From DQG towards DQG+T1+T2, one inequality at a time: the pyrazine radical anion (C₄H₄N₂⁻), (7e, 6o)

The model geometry is planar D2h, with these bond lengths in Å: C1–C2, C3–C4 1.36; C1–N2, C2–N1, C3–N1, C4–N2 1.37; C1–H1, C2–H2, C3–H3, C4–H4 1.09. Angles: C3–N1–C2 111°, H2–C2–N1 115°. H is the Coulomb Hamiltonian of 7 electrons in the 6 natural orbitals of a ²B₃u CASSCF/cc-pVDZ solution, with 18 inner orbitals (6 ag, 3 b₃g, 5 b₁u, 4 b₂u) kept full. This finite model is defined by its integrals in double precision, and its lower bounds say nothing about the continuum.

Orbitals (D2h labels; main atomic weights):
1 (b₃u): π(C–C, C–N); C 2p 74%, N 2p 26%
2 (b₂g): π(C–N); N 2p 70%, C 2p 29%
3 (b₁g): π(C–C); C 2p 99%
4 (b₃u): π*(C–N); N 2p 71%, C 2p 25%
5 (au): π*(C–C); C 2p 99%
6 (b₂g): π*(C–C, C–N); C 2p 68%, N 2p 30%

The determinant Φ with occupations |222100⟩ and unpaired spins up lies at −262.6432 hartree. E is H's lowest doublet eigenvalue, in millihartree (mEh) from there, and −E will be called the correlation energy. Starting from the DQG lower bound, how much does each short violated inequality of type T1 or T2 buy?

Energy bounds are rounded outwards (lower ones down, upper ones up). The gaps and percentages that follow come from the printed numbers.

⟨H⟩ is linear in the one- and two-electron density matrices (the moments), so its minimum under conditions that every state obeys is a lower bound, here certified in interval arithmetic. The minimizing moments are called the optimum. With annihilators a, occupations n = a†a and their total N, ⟨B†B⟩ ≥ 0 for any linear combination B of monomials aa (D), a†a† (Q) or a†a (G). For aaa (T1) or a†aa (T2), the three-electron terms cancel in ⟨B†B + BB†⟩ ≥ 0. With S_z = S = 1/2, the sum rules are ⟨X(N↑ − 4)⟩ = ⟨X(N↓ − 3)⟩ = ⟨XS₊⟩ = 0 for X = 1 or a†a.

Full CI (54 ²B₃u functions) gives a state Ψ with the leading weights |222100⟩ 0.921, |212101⟩ 0.022, |220120⟩ 0.013, |121111⟩ 0.010, |211210⟩ 0.0083, |221011⟩ 0.0073 and occupations 1.976, 1.954, 1.942, 1.001, 0.069, 0.059. Ψ proves E ≤ −63.522 and is numerically exact, so a lower bound's gap to that is its own slack. DQG gives E ≥ −74.19, a gap of 17% of the correlation energy, and DQG+T1+T2 gives E ≥ −63.777 (0.40%, in 1.3 s). Each step below finds a few monomials that expose a violation in the last optimum, imposes the condition on all their combinations (a small block of its matrix), and minimizes again. Progress is given as a share of the way from DQG to DQG+T1+T2. Moments are uncertified, and those of the DQG optimum include the occupations 1.967, 1.938, 1.932, 0.997, 0.101, 0.064.

Step 1. The optimum violates T2 on orbitals 2 [π(C–N)], 3 [π(C–C)], 4 [π*(C–N)], 5 [π*(C–C)] and 6 [π*(C–C, C–N)]. Take B₁ = a†₃↓a₄↑a₂↑ and B₂ = a†₅↓a₆↑a₂↑ (braces are anticommutators).
rounded mean of | Ψ | DQG
{B₁†, B₁} = n₂↑(1−n₃↓)n₄↑ + (1−n₂↑)n₃↓(1−n₄↑) = n₃↓ − n₂↑n₃↓ + n₂↑n₄↑ − n₃↓n₄↑ | 0.026 | 0.028
{B₂†, B₂} = n₂↑(1−n₅↓)n₆↑ + (1−n₂↑)n₅↓(1−n₆↑) | 0.022 | 0.003
{B₁†, B₂} = [n₂↑ + (1−n₂↑)]a†₄↑a†₅↓a₆↑a₃↓ = a†₄↑a†₅↓a₆↑a₃↓ | 0.013 | 0.016
In the last column the cross term's size exceeds the Cauchy–Schwarz limit √(0.028×0.003) = 0.009. For B = B₁ − 2B₂, ⟨B†B + BB†⟩ = 0.028 + 4×0.003 − 4×0.016 = −0.024, against 0.062 in Ψ. Then E ≥ −74.06, up by 0.13, and 1.2% of the way.

Step 2. The optimum violates T2 on orbitals 2 [π(C–N)], 4 [π*(C–N)] and 5 [π*(C–C)]. Take B₁ = a†₅↓a₄↑a₂↑ and B₂ = a†₂↓a₅↑a₄↑.
rounded mean of | Ψ | after step 1
{B₁†, B₁} = n₂↑n₄↑(1−n₅↓) + (1−n₂↑)(1−n₄↑)n₅↓ = n₅↓ + n₂↑n₄↑ − n₂↑n₅↓ − n₄↑n₅↓ | 0.9323 | 0.9325
{B₂†, B₂} = (1−n₂↓)n₄↑n₅↑ + n₂↓(1−n₄↑)(1−n₅↑) | 0.0070 | 0.0003
{B₁†, B₂} = [n₄↑ + (1−n₄↑)]a†₂↑a†₂↓a₅↓a₅↑ = a†₂↑a†₂↓a₅↓a₅↑ | −0.0351 | −0.0602
In the last column the cross term's size exceeds the Cauchy–Schwarz limit √(0.9325×0.0003) = 0.0167. For B = B₁ + 10B₂, ⟨B†B + BB†⟩ = 0.9325 + 100×0.0003 − 20×0.0602 = −0.2415, against 0.9303 in Ψ. Then E ≥ −74.02, up by 0.04, and 1.6% of the way.

Step 3. The optimum violates T1 on orbitals 1 [π(C–C, C–N)], 2 [π(C–N)], 3 [π(C–C)], 4 [π*(C–N)], 5 [π*(C–C)] and 6 [π*(C–C, C–N)]. Take B₁ = a₅↓a₂↓a₁↓, B₂ = a₄↓a₃↓a₁↓ and B₃ = a₆↓a₃↓a₂↓.
rounded mean of | Ψ | after step 2
{B₁†, B₁} = n₁↓n₂↓n₅↓ + (1−n₁↓)(1−n₂↓)(1−n₅↓) = 1 − n₁↓ − n₂↓ − n₅↓ + n₁↓n₂↓ + n₁↓n₅↓ + n₂↓n₅↓ | 0.021 | 0.014
{B₂†, B₂} = n₁↓n₃↓n₄↓ + (1−n₁↓)(1−n₃↓)(1−n₄↓) | 0.016 | 0.011
{B₃†, B₃} = n₂↓n₃↓n₆↓ + (1−n₂↓)(1−n₃↓)(1−n₆↓) | 0.008 | 0.007
{B₁†, B₂} = [n₁↓ + (1−n₁↓)]a†₂↓a†₅↓a₄↓a₃↓ = a†₂↓a†₅↓a₄↓a₃↓ | 0.008 | 0.012
{B₁†, B₃} = −[n₂↓ + (1−n₂↓)]a†₁↓a†₅↓a₆↓a₃↓ = −a†₁↓a†₅↓a₆↓a₃↓ | 0.006 | 0.005
{B₂†, B₃} = [n₃↓ + (1−n₃↓)]a†₁↓a†₄↓a₆↓a₂↓ = a†₁↓a†₄↓a₆↓a₂↓ | −0.003 | −0.008
For B = B₁ − B₂ − B₃, the last column gives ⟨B†B + BB†⟩ = 0.014 + 0.011 + 0.007 − 2×0.012 − 2×0.005 − 2×0.008 = −0.018, against 0.011 in Ψ. Then E ≥ −73.58, up by 0.44, and 5.9% of the way.

Step 4. The optimum violates T1 on orbitals 1 [π(C–C, C–N)], 3 [π(C–C)] and 5 [π*(C–C)]. For B = a₅↓a₃↓a₁↓, {B†, B} = n₁↓n₃↓n₅↓ + (1−n₁↓)(1−n₃↓)(1−n₅↓) = 1 − n₁↓ − n₃↓ − n₅↓ + n₁↓n₃↓ + n₁↓n₅↓ + n₃↓n₅↓ has the mean 0.001 in Ψ, but −0.003 in that optimum. Then E ≥ −73.53, up by 0.05, and 6.3% of the way.

Step 5. The optimum violates T1 on orbitals 2 [π(C–N)], 3 [π(C–C)], 4 [π*(C–N)], 5 [π*(C–C)] and 6 [π*(C–C, C–N)]. Take B₁ = a₃↓a₂↓a₂↑, B₂ = a₆↓a₅↑a₄↓ and B₃ = a₆↓a₃↓a₂↑, with {B₁†, B₂} = 0.
rounded mean of | Ψ | after step 4
{B₁†, B₁} = n₂↑n₂↓n₃↓ + (1−n₂↑)(1−n₂↓)(1−n₃↓) = 1 − n₂↑ − n₂↓ − n₃↓ + n₂↑n₂↓ + n₂↑n₃↓ + n₂↓n₃↓ | 0.933 | 0.930
{B₂†, B₂} = n₄↓n₅↑n₆↓ + (1−n₄↓)(1−n₅↑)(1−n₆↓) | 0.935 | 0.922
{B₃†, B₃} = n₂↑n₃↓n₆↓ + (1−n₂↑)(1−n₃↓)(1−n₆↓) | 0.010 | 0.004
{B₁†, B₃} = −[n₂↑n₃↓ − (1−n₂↑)(1−n₃↓)]a†₂↓a₆↓ = (1 − n₂↑ − n₃↓)a†₂↓a₆↓ | 0.059 | 0.070
{B₂†, B₃} = [n₆↓ + (1−n₆↓)]a†₄↓a†₅↑a₃↓a₂↑ = a†₄↓a†₅↑a₃↓a₂↑ | 0.055 | 0.067
For B = B₁ + B₂ − 10B₃, the last column gives ⟨B†B + BB†⟩ = 0.930 + 0.922 + 100×0.004 − 20×0.070 − 20×0.067 = −0.488, against 0.588 in Ψ. Then E ≥ −73.37, up by 0.16, and 7.9% of the way.

Step 6. The optimum violates T1 on orbitals 2 [π(C–N)], 3 [π(C–C)], 4 [π*(C–N)], 5 [π*(C–C)] and 6 [π*(C–C, C–N)]. Take B₁ = a₆↓a₆↑a₄↓, B₂ = a₆↓a₄↑a₂↓ and B₃ = a₅↓a₃↑a₂↓, with {B₁†, B₃} = 0.
rounded mean of | Ψ | after step 5
{B₁†, B₁} = n₄↓n₆↑n₆↓ + (1−n₄↓)(1−n₆↑)(1−n₆↓) = 1 − n₄↓ − n₆↑ − n₆↓ + n₄↓n₆↑ + n₄↓n₆↓ + n₆↑n₆↓ | 0.9404 | 0.9434
{B₂†, B₂} = n₂↓n₄↑n₆↓ + (1−n₂↓)(1−n₄↑)(1−n₆↓) | 0.0224 | 0.0209
{B₃†, B₃} = n₂↓n₃↑n₅↓ + (1−n₂↓)(1−n₃↑)(1−n₅↓) | 0.0132 | 0.0053
{B₁†, B₂} = [n₆↓ + (1−n₆↓)]a†₄↓a†₆↑a₄↑a₂↓ = a†₄↓a†₆↑a₄↑a₂↓ | −0.1206 | −0.1344
{B₂†, B₃} = [n₂↓ + (1−n₂↓)]a†₄↑a†₆↓a₅↓a₃↑ = a†₄↑a†₆↓a₅↓a₃↑ | 0.0048 | 0.0081
For B = B₁ + 6B₂ − 5B₃, the last column gives ⟨B†B + BB†⟩ = 0.9434 + 36×0.0209 + 25×0.0053 − 12×0.1344 − 60×0.0081 = −0.2705, against 0.3416 in Ψ. Then E ≥ −73.28, up by 0.09, and 8.7% of the way.

Step 7. The optimum violates T2 on orbitals 1 [π(C–C, C–N)], 2 [π(C–N)] and 5 [π*(C–C)]. Take B₁ = a†₅↑a₂↓a₁↓ and B₂ = a†₂↑a₅↓a₁↓.
rounded mean of | Ψ | after step 6
{B₁†, B₁} = n₁↓n₂↓(1−n₅↑) + (1−n₁↓)(1−n₂↓)n₅↑ = n₅↑ + n₁↓n₂↓ − n₁↓n₅↑ − n₂↓n₅↑ | 0.9336 | 0.9204
{B₂†, B₂} = n₁↓(1−n₂↑)n₅↓ + (1−n₁↓)n₂↑(1−n₅↓) | 0.0048 | 0.0008
{B₁†, B₂} = −[n₁↓ + (1−n₁↓)]a†₂↑a†₂↓a₅↓a₅↑ = −a†₂↑a†₂↓a₅↓a₅↑ | 0.0351 | 0.0548
In the last column the cross term's size exceeds the Cauchy–Schwarz limit √(0.9204×0.0008) = 0.0271. For B = B₁ − 11B₂, ⟨B†B + BB†⟩ = 0.9204 + 121×0.0008 − 22×0.0548 = −0.1884, against 0.7422 in Ψ. Then E ≥ −73.24, up by 0.04, and 9.1% of the way.

Step 8. The optimum violates T1 on orbitals 1 [π(C–C, C–N)], 2 [π(C–N)], 4 [π*(C–N)] and 6 [π*(C–C, C–N)]. Take B₁ = a₄↓a₄↑a₁↓, B₂ = a₆↑a₂↓a₁↓ and B₃ = a₆↑a₄↓a₂↓.
rounded mean of | Ψ | after step 7
{B₁†, B₁} = n₁↓n₄↑n₄↓ + (1−n₁↓)(1−n₄↑)(1−n₄↓) = 1 − n₁↓ − n₄↑ − n₄↓ + n₁↓n₄↑ + n₁↓n₄↓ + n₄↑n₄↓ | 0.0126 | 0.0102
{B₂†, B₂} = n₁↓n₂↓n₆↑ + (1−n₁↓)(1−n₂↓)(1−n₆↑) | 0.0149 | 0.0067
{B₃†, B₃} = n₂↓n₄↓n₆↑ + (1−n₂↓)(1−n₄↓)(1−n₆↑) | 0.0074 | 0.0051
{B₁†, B₂} = [n₁↓ + (1−n₁↓)]a†₄↑a†₄↓a₆↑a₂↓ = a†₄↑a†₄↓a₆↑a₂↓ | −0.0051 | −0.0066
{B₁†, B₃} = −[n₄↓ + (1−n₄↓)]a†₁↓a†₄↑a₆↑a₂↓ = −a†₁↓a†₄↑a₆↑a₂↓ | 0.0019 | 0.0046
{B₂†, B₃} = −[n₂↓n₆↑ − (1−n₂↓)(1−n₆↑)]a†₁↓a₄↓ = (1 − n₂↓ − n₆↑)a†₁↓a₄↓ | 0.0033 | 0.0060
For B = B₁ + B₂ − B₃, the last column gives ⟨B†B + BB†⟩ = 0.0102 + 0.0067 + 0.0051 − 2×0.0066 − 2×0.0046 − 2×0.0060 = −0.0124, against 0.0143 in Ψ. Then E ≥ −73.17, up by 0.07, and 9.8% of the way.

Some later steps, taken in the same way:
step | type | the block's lowest eigenvalue | E ≥ | of the way | gap over −E
10 | T1 | −0.0038 | −73.10 | 10% | 15%
15 | T1 | −0.0022 | −72.83 | 13% | 15%
20 | T1 | −0.0018 | −72.49 | 16% | 14%
30 | T2 | −0.0022 | −72.17 | 19% | 14%
40 | T1 | −0.0017 | −71.64 | 24% | 13%

At step 10, withdrawing the block of step 1, 2, 3, 4, 5, 6, 7 or 8 would cost under 0.01, 0.04, 0.38, 0.03, 0.06, 0.14, 0.05 or 0.08 mEh. After step 40, the whole matrices still have an eigenvalue of −0.0084 in T1 and −0.012 in T2.